A rational local energy for a well with an algebraic tail in three dimensions

(a) A particle in three dimensions has H = −∇² + V with V = −36/(1 + r²) (ħ²/2m = 1). E₀ is its lowest energy with angular momentum ℓ = 1. Bound E₀ by Barta's inequality, with a polynomial factor in the positive function, and by a trial state.
(b) As in (a), with ℓ = 3.

Bounds are rounded outwards (lower ones down, upper ones up). Gaps and percentages come from the rounded numbers as printed.

(a) Writing ψ = rYf(r), with Y a spherical harmonic, makes f a radial function in 5 dimensions, with ∇²f = f″ + 4f′/r and weight r⁴. Put y = 1/(1 + r²) ∈ (0, 1], so that y′ = −2ry², r² = 1/y − 1 and V = −36y.

If f > 0 and U = Hf/f, the energy of any gf is ∫f²(g′² + Ug²) with the same weight, so E₀ ≥ inf U.

Take f = φ = y³. Then
  f′/φ = −6ry
  ∇²f/φ = 18y − 48y²
  U = 48y² − 54y
  U + 76/5 = 76/5 − 54y + 48y² = 48(y − 9/16)² + 1/80 ≥ 0
so E₀ ≥ −76/5 = −15.2.

Take f = (1 − y/2)φ with φ = y^(13/4). Then
  f′/φ = r(17y²/4 − 13y/2)
  ∇²f/φ = 91y/4 − 629y²/8 + 357y³/8
  U = (−235y/4 + 773y²/8 − 357y³/8)/(1 − y/2)
  (2 − y)(U + 73/5) = 146/5 − 1321y/10 + 773y²/4 − 357y³/4 = (y − 11/20)²(3783/40 − 357y/4) + (1 − y)(911/1600 − y/2) + 347/16000 ≥ 0
so E₀ ≥ −73/5 = −14.6.

Upper bound, from the last function. Averaging over the normalized φ², ⟨yⁿ⁺¹⟩/⟨yⁿ⟩ = 2(n + 4)/(2n + 13), so ⟨y⟩ = 8/13, ⟨y²⟩ = 16/39, ⟨y³⟩ = 64/221 and ⟨y⁴⟩ = 896/4199. Then
  norm = ⟨1 − y + y²/4⟩ = 1 − 8/13 + 4/39 = 19/39
  kinetic = ⟨169y/4 − 195y²/2 + 1173y³/16 − 289y⁴/16⟩ = 26 − 40 + 276/13 − 952/247 = 834/247
  potential = ⟨−36y + 36y² − 9y³⟩ = −288/13 + 192/13 − 576/221 = −2208/221
and E₀ ≤ (834/247 − 2208/221)/(19/39) = −83322/6137 < −13.57.

So −14.60 ≤ E₀ ≤ −13.57, a gap of 7.5% of the binding energy. Numerically (uncertified) E₀ ≈ −13.742. On the same scale the lower bounds −15.20 and −14.60 miss it by 11% and 6.2%, and the upper by 1.3%.

(b) Writing ψ = r³Yf(r), with Y a spherical harmonic, makes f a radial function in 9 dimensions, with ∇²f = f″ + 8f′/r and weight r⁸.

Take f = φ = y³. Then
  f′/φ = −6ry
  ∇²f/φ = −6y − 48y²
  U = 48y² − 30y
  U + 75/16 = 75/16 − 30y + 48y² = 48(y − 5/16)² ≥ 0
so E₀ ≥ −75/16 > −4.69.

Take f = (1 − 19y/10 + 6y²/5)φ with φ = y^(7/2). It is positive, as 1 − 19y/10 + 6y²/5 = (6/5)(y − 19/24)² + 119/480. Then
  f′/φ = r(−7y + 171y²/10 − 66y³/5)
  ∇²f/φ = −486y²/5 + 2409y³/10 − 858y⁴/5
  U = (−36y + 828y²/5 − 2841y³/10 + 858y⁴/5)/(1 − 19y/10 + 6y²/5)
  (10 − 19y + 12y²)(U + 41/10) = 41 − 4379y/10 + 8526y²/5 − 2841y³ + 1716y⁴ = 1716(y² − 947y/1144 + 3/20)² + (55225/3824)(y − 478/1175)² + 49481y²/683540 ≥ 0
so E₀ ≥ −41/10 = −4.1.

Upper bound. The mean energy of any trial state is at least E₀. The state f = y^a has ⟨yⁿ⁺¹⟩/⟨yⁿ⟩ = (4a + 2n − 9)/(2(2a + n)), and kinetic energy 9a(4a − 9)/(2(2a + 1)). So ⟨H⟩ = 9a(4a − 9)/(2(2a + 1)) − 9(4a − 9)/a, which has a minimum near a = 3.17, and a = 3 gives E₀ ≤ 81/14 − 9 = −45/14 < −3.21.

A more flexible state does better. Take f = (1 − y)φ with φ = y^(7/2), so that f′/φ = r(9y² − 7y). Averaging over the normalized φ², ⟨yⁿ⁺¹⟩/⟨yⁿ⟩ = (2n + 5)/(2(n + 7)), so ⟨y⟩ = 5/14, ⟨y²⟩ = 5/32, ⟨y³⟩ = 5/64 and ⟨y⁴⟩ = 11/256. Then
  norm = ⟨1 − 2y + y²⟩ = 1 − 5/7 + 5/32 = 99/224
  kinetic = ⟨49y − 175y² + 207y³ − 81y⁴⟩ = 35/2 − 875/32 + 1035/64 − 891/256 = 729/256
  potential = ⟨−36y + 72y² − 36y³⟩ = −90/7 + 45/4 − 45/16 = −495/112
and E₀ ≤ (729/256 − 495/112)/(99/224) = −313/88 < −3.55.

So −4.10 ≤ E₀ ≤ −3.55, a gap of 15% of the binding energy. Numerically (uncertified) E₀ ≈ −3.692. On the same scale the lower bounds −4.69 and −4.10 miss it by 27% and 11%, and the upper bounds −3.21 and −3.55 by 13% and 3.8%.